Relaxation rate of a kinetically constrained three-state chain

In equilibrium the sites of an infinite chain independently hold 0, 1 or 2, with probabilities 1/2, 1/4 and 1/4. Site i is redrawn at rate 1 in the surroundings 0·1, 1·0, 1·1, 2·0, 2·1, 2·2 and at rate 2 in the surroundings 0·0, 0·2 (the dot is site i), and is frozen otherwise. Bound the generator's gap Δ.

All bounds are rounded outwards (lower ones down, upper ones up). The percentage width comes from the printed bounds, as does the percentage after “at least”, which is rounded down.

Minus the generator is H = Σhᵢ, where hᵢ = g(1 − average over site i), and the rate g depends on the context, which is written with a dot for that site. A site with 1 on its right is always mobile, so that string can spread to free any site, and only constants are invariant.

On 2 free sites (in parentheses) between fixed ones, the slowest blocks of H are
1(00,01,02,10,11,12,20,21,22)0: [[6,−2,−2,−1,0,0,−1,0,0], [−4,8,−2,0,−1,0,0,−1,0], [−4,−2,6,0,0,0,0,0,0], [−2,0,0,5,−1,−1,−1,0,0], [0,−2,0,−2,6,−1,0,−1,0], [0,0,0,−2,−1,3,0,0,0], [−2,0,0,−1,0,0,5,−1,−1], [0,−2,0,0,−1,0,−2,6,−1], [0,0,0,0,0,0,−2,−1,3]]/4, characteristic polynomial x(2x − 1)(2x − 3)(x − 2)(2x² − 8x + 7)(8x³ − 32x² + 37x − 12), eigenvalues 0, 1/2, 0.550, 1.23, (4 − √2)/2, …
1(00,01,02,10,11,12,20,21,22)1: [[4,−1,−1,−1,0,0,−1,0,0], [−2,5,−1,0,−1,0,0,−1,0], [−2,−1,3,0,0,0,0,0,0], [−2,0,0,5,−1,−1,−1,0,0], [0,−2,0,−2,6,−1,0,−1,0], [0,0,0,−2,−1,3,0,0,0], [−2,0,0,−1,0,0,5,−1,−1], [0,−2,0,0,−1,0,−2,6,−1], [0,0,0,0,0,0,−2,−1,3]]/4, eigenvalues 0, 1/2 (×2), 1 (×2), 3/2 (×2), 2 (×2)

A short certificate, checked exactly, is M = 0.51{h₁,h₂} + 0.49{h₂,h₃} + {h₁,h₃} + ΣᵢΣ_P aᵢ(P) g(P) Pᵢ ≥ 0, where h = Σg(P) P, with one projector P for each context:
context | g | a₁, a₂, a₃ | g − Σa
0·0 | 2 | 0.5, 0.3, 0.68 | 0.52
0·1 | 1 | 0.2, 0.15, 0.13 | 0.52
0·2 | 2 | −0.25, 0.98, 0.75 | 0.52
1·0 | 1 | 0.43, 0.5, −0.45 | 0.52
1·1 | 1 | 0.2, 0.46, −0.18 | 0.52
2·0 | 1 | 0.13, 0.16, 0.19 | 0.52
2·1 | 1 | 0.21, 0.07, 0.2 | 0.52
2·2 | 1 | −0.16, 0.45, 0.19 | 0.52
The anticommutators have total weight 1 at each distance up to 2, as in H², and farther terms commute and have products ≥ 0. So the translates of M add up to at most H² − 0.52H, and Δ ≥ 0.52.

Upper bounds. A test function Σₓe^(ikx)uₓ gives Δ ≤ f/S, its Dirichlet form over its variance, per site. Below, [w] is 1 where the string w occurs and 0 elsewhere. For u = [11] at k = 0, f sums probability × rate × |change|² over one direction of each move that contributes: 0(1→0)1 1/32 × 1/2 × 1; 0(2→1)1 1/32 × 1/4 × 1; 1(1→0)0 1/32 × 1/2 × 1; 1(1→0)1 1/64 × 1/2 × 4; 1(2→1)0 1/32 × 1/4 × 1; 1(2→1)1 1/64 × 1/4 × 4; 2(1→0)1 1/64 × 1/2 × 1; 2(2→1)1 1/64 × 1/4 × 1. S is the Fourier sum of the covariances at all distances. The best few distinct bounds from each length of string, with k the best multiple of π/2 or π/3 for each u:
u | mean | covariance at distance 0, 1, … | k | S | f | Δ ≤
[0] | 1/2 | 1/4 | 0 | 1/4 | 21/64 | 21/16
[11] | 1/16 | 15/256, 3/256 | 0 | 21/256 | 27/256 | 9/7
[12] | 1/16 | 15/256, −1/256 | π | 17/256 | 3/32 | 24/17
[112] | 1/64 | 63/4096, −1/4096, −1/4096 | π | 63/4096 | 41/2048 | 82/63
[122] | 1/64 | 63/4096, −1/4096, −1/4096 | 2π/3 | 65/4096 | 109/4096 | 109/65
Optimizing u on 1, 2, 3, 4, 5 sites (2, 6, 18, 54, 162 parameters, 0.2 s) gives Δ ≤ 21/16, 1.06, 0.905, 0.85628, 0.85607 at k = 0, 0, π, π, π.

Lower bounds. Let εₘ be the least nonzero level of m consecutive terms with the worst fixed boundary. Terms more than 1 apart commute, so their products are ≥ 0, and ‖h‖ ≤ 2. Squaring the block and adding its translates, as Knabe did, then gives Δ ≥ (mεₘ − 2)/(m − 1), which no length below makes positive. Gosset and Mozgunov's weights j(m + 1 − j) on the terms give (35/32)(ε₅ − 2/7) at m = 5. More flexibly, a semidefinite program makes Σᵢⱼhᵢhⱼ/(m − |i − j|) − γΣhᵢ/m + Y⊗1 − 1⊗Y ≥ 0 on the block, where Y acts on the excited states of m − 1 terms, within each class of strings that they connect. Over all translates Y cancels and only distant products are missing, so H² ≥ γH and Δ ≥ γ.
m | largest matrix | εₘ ≥ | that boundary | Gosset–Mozgunov | unknowns in Y | γ | seconds
2 | 9 | 1/2 | 1…0 | none | 24 | 0.334 | 0.05
3 | 27 | 0.3513 | 1…2 | none | 316 | 0.692 | 0.2
4 | 81 | 0.3665 | 1…2 | none | 3159 | 0.85555 | 7
5 | 243 | 0.3666 | 1…2 | 0.0884 | – | not run | 0.3

What mattered at m = 3. Each version of that inequality is limited by a worst block state (uncertified), whose products at distance 0, 1, … add up to about the best γ, in units of its energy. With Y = 0 it has 30, 48, 22% of its energy on successive terms, whereas Y forces equal shares.
version | % of its energy in the leading contexts | products by distance | γ
Y = 0 | 1·0: 29, 1·1: 25, 0·2: 23, 2·2: 19, the rest: 4 | 1.242, −1.283, 0.002 | none
no products beyond distance 1 | 1·0: 17, 0·1: 17, 1·1: 16, 2·1: 13, the rest: 37 | 1.148, −0.673 | 0.475
full | 0·1: 21, 2·1: 15, 1·1: 15, 2·0: 13, the rest: 36 | 1.135, −0.559, 0.117 | 0.692

So 0.85555 ≤ Δ ≤ 0.85607, a width of 0.061% of the upper bound. The level ε₅ ≤ 0.3667, with 24, 51, 25, <1, ≈0% of its energy on successive terms, lies at least 57% below Δ: the ends put it inside the bulk gap.